Shifting the density of four strictly correlated dipoles on 9 sites of a triangular lattice

A finite lattice model has four dipoles, at most one per site. Along two unit vectors at 60°, the sites are A (1,0), B (2,0), C (0,1), D (1,1), E (2,1), F (0,2), G (1,2), H (2,2), J (1,3):

   A B
  C D E
   F G H
      J

The dipolar pair energy 200/r³ is rounded to w = 200, 38, 25, 11, 7 at squared distances r² = 1, 3, 4, 7, 9. For 0 ≤ x ≤ 0.5 the mean occupations are ρ = A 0.4, B 1 − x, C 0.5 − x, D 0.9 − x, E 0.4, F 0.2 + x, G 0.4, H 0.1 + x, J 0.1 + x. A plan is a mixture of configurations (lists of occupied sites) with these means, and V(x) is the least mean repulsion of any plan.

The pair energies are
    B   C   D   E   F   G   H   J
A 200 200 200  38  38  25  11   7
B      38 200 200  25  38  25  11
C         200  25 200  38  11  11
D             200 200 200  38  25
E                  38 200 200  38
F                     200  25  38
G                         200 200
H                             200

Lower bounds. For a potential u on the sites, let c be the least of repulsion minus summed u over the 126 configurations. Averaging over a plan gives V(x) ≥ c + Σ u_i ρ_i(x), a line of slope u_F + u_H + u_J − u_B − u_C − u_D. Each u below is optimal at the stated x, and a configuration that attains c is in brackets.
1. At x = 0, u = (338, 504, 189, 662, 378, 189, 229, 27, 0) has c = 863 − 1733 = −870 (ABDG) and Σuρ = 1612.8 − 1139x, so V ≥ 742.8 − 1139x.
2. At x = 0.5, u = (49, 136, 0, 351, 149, 163, 351, 176, 149) has c = 197 − 510 = −313 (AEFJ) and Σuρ = 736.6 + x, so V ≥ 423.6 + x.
3. Lines 1 and 2 cross at x = 0.28, where u = (163, 312, 18, 356, 203, 45, 220, 14, 0) has c = 526 − 740 = −214 (ABFG) and Σuρ = 886.2 − 627x, so V ≥ 672.2 − 627x.
4. Lines 1 and 3 cross at x ≈ 0.14, where u = (228, 394, 79, 443, 268, 80, 229, 27, 0) has c = 863 − 1294 = −431 (ABDG) and Σuρ = 1140.9 − 809x, so V ≥ 709.9 − 809x.
5. Lines 2 and 3 cross at x ≈ 0.40, where u = (163, 303, 14, 365, 216, 54, 242, 27, 0) has c = 526 − 762 = −236 (ABFG) and Σuρ = 900.4 − 601x, so V ≥ 664.4 − 601x.
6. Lines 1 and 4 cross at x ≈ 0.10, where u = (337, 503, 188, 661, 377, 189, 229, 27, 0) has c = 863 − 1730 = −867 (ABDG) and Σuρ = 1609.6 − 1136x, so V ≥ 742.6 − 1136x.
7. Lines 3 and 4 cross at x ≈ 0.21, where u = (189, 335.5, 40, 384.5, 209.5, 47.5, 229, 20.5, 0) has c = 863 − 1138 = −275 (ABDG) and Σuρ = 964.1 − 692x, so V ≥ 689.1 − 692x.
8. Lines 4 and 7 cross at x ≈ 0.18, where u = (215, 368, 66, 417, 242, 80, 229, 14, 0) has c = 863 − 1229 = −366 (ABDG) and Σuρ = 1068.1 − 757x, so V ≥ 702.1 − 757x.
9. Lines 3 and 7 cross at x = 0.26, where u = (176, 325, 31, 369, 203, 45, 220, 14, 0) has c = 526 − 766 = −240 (ABFG) and Σuρ = 922.6 − 666x, so V ≥ 682.6 − 666x.

Upper bounds. At both ends, and wherever the highest line changes, a plan attains it:
x = 0: 0.3 ABDG + 0.2 BCDE + 0.1 ABEF + 0.1 BCDG + 0.1 BCDH + 0.1 BCDJ + 0.1 BDEF costs 0.3·863 + 0.2·863 + 0.1·539 + 0.1·714 + 0.1·512 + 0.1·485 + 0.1·863 = 742.8.
Lines 1 and 6, x = 0.2/3 = 1/15: 7/30 BCDG + 1/6 ABDG + 1/6 ABEF + 1/6 BCDH + 0.1 BDEF + 1/15 ADEJ + 1/15 BDEJ + 1/30 BCDJ costs (7/30)·714 + (1/6)·863 + (1/6)·539 + (1/6)·512 + 0.1·863 + (1/15)·508 + (1/15)·674 + (1/30)·485 = 10003/15.
Lines 6 and 4, x = 32.7/327 = 0.1: 0.3 BCDG + 0.2 ABEF + 0.1 ABDG + 0.1 ADEJ + 0.1 BCDH + 0.1 BDEJ + 0.1 BDFH costs 0.3·714 + 0.2·539 + 0.1·863 + 0.1·508 + 0.1·512 + 0.1·674 + 0.1·513 = 629.
Lines 4 and 8, x = 7.8/52 = 0.15: 0.25 BDFH + 0.15 ABDG + 0.15 ADEJ + 0.15 BCEG + 0.1 ABEF + 0.1 BCDG + 0.1 BCDJ costs 0.25·513 + 0.15·863 + 0.15·508 + 0.15·539 + 0.1·539 + 0.1·714 + 0.1·485 = 588.55.
Lines 8 and 7, x = 13/65 = 0.2: 0.3 BDFH + 0.2 ADEJ + 0.2 BCEG + 0.1 ABDG + 0.1 ABFG + 0.1 BCDJ costs 0.3·513 + 0.2·508 + 0.2·539 + 0.1·863 + 0.1·526 + 0.1·485 = 550.7.
Lines 7 and 9, x = 6.5/26 = 0.25: 0.3 BDFH + 0.25 ADEJ + 0.15 ABFG + 0.15 BCEG + 0.05 BCDJ + 0.05 BCGH + 0.05 BDGJ costs 0.3·513 + 0.25·508 + 0.15·526 + 0.15·539 + 0.05·485 + 0.05·350 + 0.05·674 = 516.1.
Lines 9 and 3, x = 10.4/39 = 4/15: 4/15 ADEJ + 4/15 BDFH + 2/15 ABFG + 2/15 BCEG + 0.1 BCGH + 1/15 BDFJ + 1/30 BDGJ costs (4/15)·508 + (4/15)·513 + (2/15)·526 + (2/15)·539 + 0.1·350 + (1/15)·499 + (1/30)·674 = 505.
Lines 3 and 5, x = 7.8/26 = 0.3: 0.3 BDFH + 0.2 ADEJ + 0.1 ABFG + 0.1 AEFJ + 0.1 BCEG + 0.1 BCGH + 0.1 BDGJ costs 0.3·513 + 0.2·508 + 0.1·526 + 0.1·197 + 0.1·539 + 0.1·350 + 0.1·674 = 484.1.
Lines 5 and 2, x = 240.8/602 = 0.4: 0.4 AEFJ + 0.2 BDFH + 0.2 BDGH + 0.1 BCGH + 0.1 BDGJ costs 0.4·197 + 0.2·513 + 0.2·701 + 0.1·350 + 0.1·674 = 424.
x = 0.5: 0.4 AEFJ + 0.2 BDGH + 0.2 BFGH + 0.1 BDHJ + 0.1 DFHJ costs 0.4·197 + 0.2·701 + 0.2·513 + 0.1·499 + 0.1·526 = 424.1.
Mixing neighbouring plans attains it in between, so V is exact throughout. Its greatest sag below its end-to-end chord is 67.83, and relative to that the largest gap was 107% with 2 lines, 19% with 3, 5.1% with 4 to 6, 2.1% with 7 and 0.38% with 8.

At a kink two potentials are optimal, so their difference stops a combination of counts n from fluctuating:
x | slope | in every optimal plan
1/15 | −1139 → −1136 | n(FGHJ) = 1
0.1 | −1136 → −809 | n(GHJ) − n(D) = 0
0.15 | −809 → −757 | 2n(FGJ) + n(ACH) = 3
0.2 | −757 → −692 | 6n(H) + 5n(GJ) + n(AC) = 6, and also n(GHJ) = 1
0.25 | −692 → −666 | 18n(J) + 13n(F) + 5n(EH) − 3n(B) − 8n(A) − 13n(D) = 2
4/15 | −666 → −627 | n(ABCD) = 2
0.3 | −627 → −601 | 22n(G) + 13n(EH) + 9n(DF) − 4n(C) − 9n(B) = 22
0.4 | −601 → 1 | 163n(HJ) + 123n(FG) − 53n(E) − 100n(A) − 153n(B) = 133, and also n(AB) = 1
For any bias b between −601 and 1, V(x) − bx is least at x = 0.4.